Three strictly correlated electrons in a dome-shaped cloud with a dome-shaped core

In continuous three-dimensional space, three electrons have a density ρ that is the sum of a part ∝ (1 − r²/4)³ for r < 2, holding 2, and a part ∝ √(1 − r²/16) for r < 4, holding 1. Pairs at distance d repel with w = 1/√(d² + 0.25). V is the least mean repulsion of any plan, a joint distribution of the 3 positions with density ρ.

Bounds on V are rounded outwards (lower ones down, upper ones up), and percentages come from the printed numbers.

A first bound uses only ∫r²ρ = 2·(12/11) + 1·8 = 112/11. As Σ_{i<j} d² = 3Σ|r_i|² − |Σr_i|², the mean d² of the 3 pairs is at most 1·(112/11) ≈ 10.2, and since w is falling and convex in d², V is at least 3 times w at that d²: V ≥ 0.92.

Upper bounds. The mean number N(r) within r is 1, 2 at r = 0.976, 1.56. Cut ρ into 1200 thin shells of equal weight, deal them into 400 equally likely configurations, optimize each one's angles and rotate it at random. Placing electrons at N(r) = t, 1 + t, 2 + t for 0 < t < 1 gives V ≤ 1.19593, the zigzag t, 2 − t, 2 + t gives 1.16802, and annealing the deal gives 1.16036 (2 s).

Lower bounds. Suppose w ≥ g = u(r) + u(r′) + Σ_{l≤L} K_l(r, r′) P_l(cos θ) at all radii and mutual angles θ, where each kernel K_l is positive semidefinite. Summed over all pairs and self-pairs, its term is a sum of squared multipole moments, which average at least those of ρ (zero for l > 0). So V ≥ 2∫ρu + ½∬ρρK₀ − ½Σ∫ρK_l(r, r). A semidefinite program finds g in 16 radial splines, and interval arithmetic checks it everywhere, lowering it slightly where needed. Gaps to the best plan are relative to its repulsion:
L | unknowns | V ≥ | gap | time | g at r = r′ = 1.2
0 | 136 | 1.05482 | 9.1% | 5 s | 0.408
1 | 272 | 1.15969 | 0.058% | 7 s | 0.536 + 0.138 cos θ
2 | 408 | no gain | 0.058% | 7 s | 0.536 + 0.138 cos θ
3 | 544 | no gain | 0.058% | 9 s | 0.537 + 0.138 cos θ
Terms of g under 0.0005 in size are left out.

So 1.15969 ≤ V ≤ 1.16036. What follows is uncertified.

The bound's derivative approximates the Kantorovich potential v = δV/δρ; a trap −v would balance the repulsion. The last three columns are averages over the best plan, for an electron at r and for the count within r:
r | N(r) | ρ | v − v(3.5) | outward force | distance to nearest neighbour | count's variance
0.51 | 0.20 | 0.33 | 0.744 | 0.27 | 1.9 | 0.16
0.78 | 0.60 | 0.24 | 0.665 | 0.31 | 1.7 | 0.24
0.93 | 0.90 | 0.19 | 0.616 | 0.33 | 1.7 | 0.29
1.1 | 1.27 | 0.14 | 0.560 | 0.33 | 2.0 | 0.40
1.2 | 1.47 | 0.11 | 0.527 | 0.33 | 1.9 | 0.27
1.4 | 1.81 | 0.058 | 0.462 | 0.32 | 2.1 | 0.22
1.7 | 2.10 | 0.014 | 0.368 | 0.30 | 2.0 | 0.29
2.6 | 2.40 | 0.0048 | 0.147 | 0.20 | 2.7 | 0.24
3.5 | 2.82 | 0.0031 | 0 | 0.13 | 3.6 | 0.15

How closely the rounded series for g follow w at r = r′ = 1.2:
θ | w | L = 1 | L = 2
15° | 1.695 | 0.669 | 0.669
30° | 1.254 | 0.656 | 0.656
45° | 0.956 | 0.634 | 0.634
60° | 0.769 | 0.605 | 0.605
75° | 0.648 | 0.572 | 0.572
90° | 0.565 | 0.536 | 0.536
105° | 0.508 | 0.500 | 0.500
120° | 0.468 | 0.467 | 0.467
150° | 0.422 | 0.416 | 0.416
180° | 0.408 | 0.398 | 0.398

Each program's dual is a relaxed pair distribution. In any plan 3 + 2⟨Σ_{i<j} P_l(cos θ)⟩ is a mean square, but these distributions need to keep it nonnegative only for l ≤ L:
l | L = 1 | L = 2 | plan
1 | 0.2 | 0.2 | 0.2
2 | 2.7 | 2.7 | 2.7
3 | 4 | 4 | 4
4 | 2.5 | 2.5 | 3
5 | 3 | 3 | 2.6
6 | 3 | 3 | 3

Some of the plan's configurations, as radii and angles from the outermost, with their repulsion before rounding:
2.5 at 0°, 1.6 at 130°, 0.40 at 95°: repulsion 1.16
2.9 at 0°, 1.2 at 119°, 0.60 at 93°: repulsion 1.14
3.6 at 0°, 1.0 at 110°, 0.73 at 92°: repulsion 1.07
3.9 at 0°, 0.90 at 102°, 0.83 at 98°: repulsion 1.05
3.2 at 0°, 0.93 at 105°, 0.86 at 102°: repulsion 1.11